FH₃¹¹⁺ as a chain of two pairs: a two-sided bound from Temple's inequality, with the next level bounded by Sturmians

An electron moves around these fixed nuclei, with positions (x, y, z) in bohr:
  1: charge 9 at (0, 0, −0.003)
  2: charge 1 at (0, 0, 0.317)
  3: charge 1 at (0, 0, 0.797)
  4: charge 1 at (0, 0, 1.117)
E is the ground-state energy. In atomic units, without the constant repulsion between the nuclei, H = −∇²/2 + V, where V is the sum over the nuclei of −(charge)/(distance from the nucleus). Write Δ for ∇².
A variational calculation with many Gaussians gives E ≈ −45.777 (computed). It guides the search, but the proof does not rely on it. The task is to bound E from both sides, without a basis set. Proved bounds are rounded outwards at each step, and the window comes from the printed bounds.

Let E₁ be the next level among states that are even in x and y, as the lowest one is. On these states (H − E)(H − E₁) ≥ 0, as no level lies between. For a trial state with mean ⟨H⟩ < E₁ and variance σ² = ⟨H²⟩ − ⟨H⟩², that gives
  ⟨H⟩ − σ²/(E₁ − ⟨H⟩) ≤ E ≤ ⟨H⟩ (Temple's inequality).
E₁ may be replaced by a proved lower bound that is still above ⟨H⟩, but not by a variational estimate, which is too high. So first bound E₁ from below.

Let T = (k² − ∇²)/2. By the Birman–Schwinger principle, H has as many levels below −k²/2 as −kT⁻¹V has eigenvalues above k. For one nucleus of charge Z, that operator's eigenvalues are Z/n, and its eigenfunctions are the Sturmians of shell n, which are hydrogen-like orbitals that all have the exponent k. Keep the shells n ≤ N on each nucleus, and raise its other eigenvalues to Z/(N + 1). In the inner product ⟨f|T|g⟩, that gives
  −kT⁻¹V ≤ C + F,
where the number C is the sum of Z/(N + 1) over the nuclei, and F is the sum of Z(1/n − 1/(N + 1)) times the projection on each shell that is kept. F has finite rank, so its eigenvalues are those of a small matrix of the Sturmians' overlaps. These are polynomials times exponentials, such as (1 + kR) exp(−kR) for two 1s Sturmians a distance R apart. If C plus F's second largest eigenvalue on these states is at most k, then E₁ ≥ −k²/2. Here are the smallest such k, rounded up, as shells are added:
  N | size of the matrix | C | k | F's two largest eigenvalues | −k²/2, rounded down
  1 | 4 | 6.000 | 6.7 | 4.576, 0.699 | −23
  2 | 12 | 4.000 | 5.96 | 6.221, 1.950 | −18
One more step, not shown, raises the bound by less than 5% of its distance from the computed E, so it is not kept. At k = 5.96, the condition was verified in interval arithmetic, which proves E₁ ≥ −18.

Terms that are alike share a coefficient, and are written as sums:
  Σ is over all the nuclei
  Σ_A is over nucleus 1
  Σ_C is over nucleus 3
  Σ_D is over nucleus 4
  Σ_K is over the pair (1, 2), 0.32 apart
  Σ_L is over the pair (3, 4), 0.32 apart
  Σ_M is over the pair (2, 3), 0.48 apart
Inside a sum, a is the electron's distance from the first nucleus and b from the second. So |∇a| = 1 and Δa = 2/a, and c = ∇a·∇b is the cosine of the angle between the directions to the two nuclei. Also r² = x² + y² + z².

Now take ψ = P, with P a combination of Slater-like functions, so that Hψ = VP − ΔP/2. The variance is the mean square of Hψ/ψ − ⟨H⟩, the deviation of the local energy. The tables of regions show where that is large, but do not steer the search. Each round scans a fixed list of functions, with exponents and constants sized from the variational calculation, skipping any that are nearly combinations of those in use. Of the candidates that do not raise ⟨H⟩ too far, it keeps the one that gives the least σ². The others shown are sampled afterwards, favouring a low σ² or ⟨H⟩ but leaving out near-ties with the one kept. These rounds are only computed, and the last state is then treated rigorously.

Using the computed E, draw an exponent at random near 0.9√(−2E), and round it. Start with equal orbitals on all the nuclei, P = Σ(exp(−8.3a)).
Then ⟨H⟩ ≈ −14.9 and σ² ≈ 2300. As ⟨H⟩ is above −18, this gives no lower bound yet.

Round 1. The variance comes from these regions:
  region | probability | share of σ² | mean deviation there
  within 0.1 of nucleus 1 | 5% | 6% | −49
  within 0.1 of nucleus 2 | 5% | 23% | 60
  within 0.1 of nucleus 3 | 5% | 28% | 70
  within 0.1 of nucleus 4 | 5% | 29% | 80
  in between | 68% | 12% | −9
  over 0.3 from every nucleus | 12% | 2% | −19
Some of the candidates have these Laplacians:
  f = Σ_A(exp(−8.3a)), Δf = Σ_A((68.89 − 16.6/a) exp(−8.3a)).
  f = Σ_C(exp(−8.3a)), Δf = Σ_C((68.89 − 16.6/a) exp(−8.3a)).
  f = Σ_A(a³ exp(−8.3a)), Δf = Σ_A((12a − 66.4a² + 68.89a³) exp(−8.3a)).
  f = Σ_K(b exp(−8.3a)), Δf = Σ_K((2/b − 16.6b/a + 68.89b − 16.6c) exp(−8.3a)).
With the coefficients that minimize σ² for each of the 90 candidates, the results include:
  function | its coefficient | ⟨H⟩ | σ²
  Σ_A(exp(−8.3a)) | 550 | −45.47 | 36.9
  Σ_C(exp(−8.3a)) | no gain (meaning under about 1%)
  Σ_A(a³ exp(−8.3a)) | −2200 | −17.43 | 133
  Σ_K(b exp(−8.3a)) | 120 | −40.74 | 255
Keep Σ_A(exp(−8.3a)). Rounded, P = Σ(exp(−8.3a)) + 500 Σ_A(exp(−8.3a)).
Then ⟨H⟩ ≈ −45.5 and σ² ≈ 37. Temple's correction is about 37/28 ≈ 1.3.

Round 2. The variance comes from these regions:
  region | probability | share of σ² | mean deviation there
  within 0.1 of nucleus 1 | 23% | 80% | −7
  within 0.1 of nucleus 2 | under 0.5% | 1% | −8
  over 0.3 from every nucleus | 11% | 8% | 5
  elsewhere | 66% | 11% | 1.6
Some of the candidates have these Laplacians:
  f = Σ_C(exp(−15a)), Δf = Σ_C((225 − 30/a) exp(−15a)).
  f = Σ_A(a² exp(−15a)), Δf = Σ_A((6 − 90a + 225a²) exp(−15a)).
  f = exp(−8.3√(0.02 + r²)), Δf = (68.89r²/(0.02 + r²) + 8.3r²/((0.02 + r²)√(0.02 + r²)) − 24.9/√(0.02 + r²)) exp(−8.3√(0.02 + r²)).
  f = Σ_K((a − b)² exp(−4.15a − 4.15b)), Δf = Σ_K((4(a − b)/a − 8.3(a − b)²/a − 4(a − b)/b − 8.3(a − b)²/b + 4(1 − c) + 34.445(1 + c)(a − b)²) exp(−4.15a − 4.15b)).
  f = Σ_M((a − b) exp(−8.3a)), Δf = Σ_M((2/a − 16.6(a − b)/a − 2/b + 16.6(c − 1) + 68.89(a − b)) exp(−8.3a)).
With the coefficients that minimize σ² for each of the 89 candidates, the results include:
  function | its coefficient | ⟨H⟩ | σ²
  Σ_C(exp(−15a)) | no gain
  Σ_A(a² exp(−15a)) | −4200 | −45.64 | 16.0
  exp(−8.3√(0.02 + r²)) | −110 | −45.66 | 5.37
  Σ_K((a − b)² exp(−4.15a − 4.15b)) | −160 | −45.47 | 33.7
  Σ_M((a − b) exp(−8.3a)) | no gain
Keep exp(−8.3√(0.02 + r²)). Rounded, P = Σ(exp(−8.3a)) + 400 Σ_A(exp(−8.3a)) − 100 exp(−8.3√(0.02 + r²)).
Then ⟨H⟩ ≈ −45.66 and σ² ≈ 5.4. Temple's correction is about 5.4/28 ≈ 0.19.

Round 3. The variance comes from these regions:
  region | probability | share of σ² | mean deviation there
  within 0.1 of nucleus 1 | 26% | 13% | −1.5
  within 0.1 of nucleus 2 | under 0.5% | 8% | −8
  within 0.1 of nucleus 3 | under 0.5% | 1% | 60
  within 0.1 of nucleus 4 | under 0.5% | 1% | 110
  in between | 65% | 42% | within ±0.05
  over 0.3 from every nucleus | 9% | 35% | 4.4
Some of the candidates have these Laplacians:
  f = Σ_K((b² − a²) exp(−30b)), Δf = Σ_K((60a²/b − 180b − 900a² + 120ac + 900b²) exp(−30b)).
  f = Σ_M(exp(−4.15a − 4.15b)), Δf = Σ_M((−8.3/a − 8.3/b + 34.445(1 + c)) exp(−4.15a − 4.15b)).
  f = Σ_L(exp(−1.66a − 6.64b)), Δf = Σ_L((−3.32/a − 13.28/b + 2.7556(17 + 8c)) exp(−1.66a − 6.64b)).
With the coefficients that minimize σ² for each of the 87 candidates, the results include:
  function | its coefficient | ⟨H⟩ | σ²
  Σ_K((b² − a²) exp(−30b)) | −14 | −45.662 | 5.24
  Σ_M(exp(−4.15a − 4.15b)) | no gain
  Σ_K(b exp(−8.3a)) | −180 | −45.750 | 1.85
  Σ_L(exp(−1.66a − 6.64b)) | −1.8 | −45.664 | 5.23
Keep Σ_K(b exp(−8.3a)). Rounded, P = Σ(exp(−8.3a)) + 670 Σ_A(exp(−8.3a)) − 150 exp(−8.3√(0.02 + r²)) − 180 Σ_K(b exp(−8.3a)).
Then ⟨H⟩ ≈ −45.748 and σ² ≈ 1.9. Temple's correction is about 1.9/28 ≈ 0.068.

Round 4. The variance comes from these regions:
  region | probability | share of σ² | mean deviation there
  within 0.1 of nucleus 1 | 26% | 29% | −0.8
  within 0.1 of nucleus 2 | 1% | 8% | −4
  within 0.1 of nucleus 3 | under 0.5% | 1% | 44
  within 0.1 of nucleus 4 | under 0.5% | 1% | 110
  in between | 65% | 33% | within ±0.05
  over 0.3 from every nucleus | 8% | 28% | 2.5
Some of the candidates have these Laplacians:
  f = Σ_D(a³ exp(−8.3a)), Δf = Σ_D((12a − 66.4a² + 68.89a³) exp(−8.3a)).
  f = Σ_M(exp(−8.3a − 4.15b)), Δf = Σ_M((−16.6/a − 8.3/b + 17.2225(5 + 4c)) exp(−8.3a − 4.15b)).
  f = Σ_A(a² exp(−8.3a)), Δf = Σ_A((6 − 49.8a + 68.89a²) exp(−8.3a)).
  f = Σ_K((a − b) exp(−8.3a)), Δf = Σ_K((2/a − 16.6(a − b)/a − 2/b + 16.6(c − 1) + 68.89(a − b)) exp(−8.3a)).
With the coefficients that minimize σ² for each of the 86 candidates, the results include:
  function | its coefficient | ⟨H⟩ | σ²
  Σ_D(a³ exp(−8.3a)) | no gain
  Σ_M(exp(−8.3a − 4.15b)) | 420 | −45.750 | 1.67
  Σ_A(a² exp(−8.3a)) | −230 | −45.770 | 0.758
  z² exp(−8.3√(0.02 + r²))/(0.02 + r²) | no gain
  Σ_K((a − b) exp(−8.3a)) | −170 | −45.771 | 0.612
Keep Σ_K((a − b) exp(−8.3a)). Rounded, P = Σ(exp(−8.3a)) + 440 Σ_A(exp(−8.3a)) − 40 exp(−8.3√(0.02 + r²)) − 260 Σ_K(b exp(−8.3a)) − 170 Σ_K((a − b) exp(−8.3a)).
Then ⟨H⟩ ≈ −45.771 and σ² ≈ 0.61. Temple's correction is about 0.61/28 ≈ 0.022.
In one more round, the best candidate needs very large coefficients, so stop here.

For the last state kept, integration with interval arithmetic on boxes, with separate bounds at the nuclei and far away, gives −45.7721 ≤ ⟨H⟩ ≤ −45.7700 and σ² ≤ 0.616. Temple's correction is at most 0.616/27.7 ≤ 0.0223, which proves −45.7944 ≤ E ≤ −45.7700, a window of 0.024.